An entropy bound for a polygonal well

A particle in the plane has H = −∇² + N (ħ²/2m = 1), where N = max[|−3x − y|, |2x − 3y|]. Enclose its lowest energy E₀.

Bounds are rounded outwards (lower ones down, upper ones up). Percentage gaps come from the rounded numbers as printed.

Cut the polygon N ≤ 1 into triangles from the origin, which come in opposite pairs. Half of the polygon's sides are
  −3x − y = 1 from (−4/11, 1/11) to (−2/11, −5/11): area 1/11, |∇N|² = 10
  2x − 3y = 1 from (−2/11, −5/11) to (4/11, −1/11): area 1/11, |∇N|² = 13
So its area is A = 2(1/11 + 1/11) = 4/11, and |∇N|² has the mean μ = 2(10/11 + 13/11)/(4/11) = 23/2.

The logarithmic Sobolev inequality and Gibbs's principle give βE₀ ≥ 2 + ln(πβ/Z) for every β > 0, where Z = ∫exp(−βN) = 2A/β². The best β makes the right side 3. The logarithmic Sobolev bound is E₀ ≥ 3(π/(2eA))^(1/3) = 3(11π/(8e))^(1/3) > 3.50.

The state exp(−aN²/2) has the energy μa + √(π/(4a)). The best width of the trial state gives E₀ ≤ 3(πμ/16)^(1/3) = 3(23π/32)^(1/3) < 3.94.

So 3.50 ≤ E₀ ≤ 3.94, a gap of 11% of the upper bound. A grid gives about 3.62 (uncertified).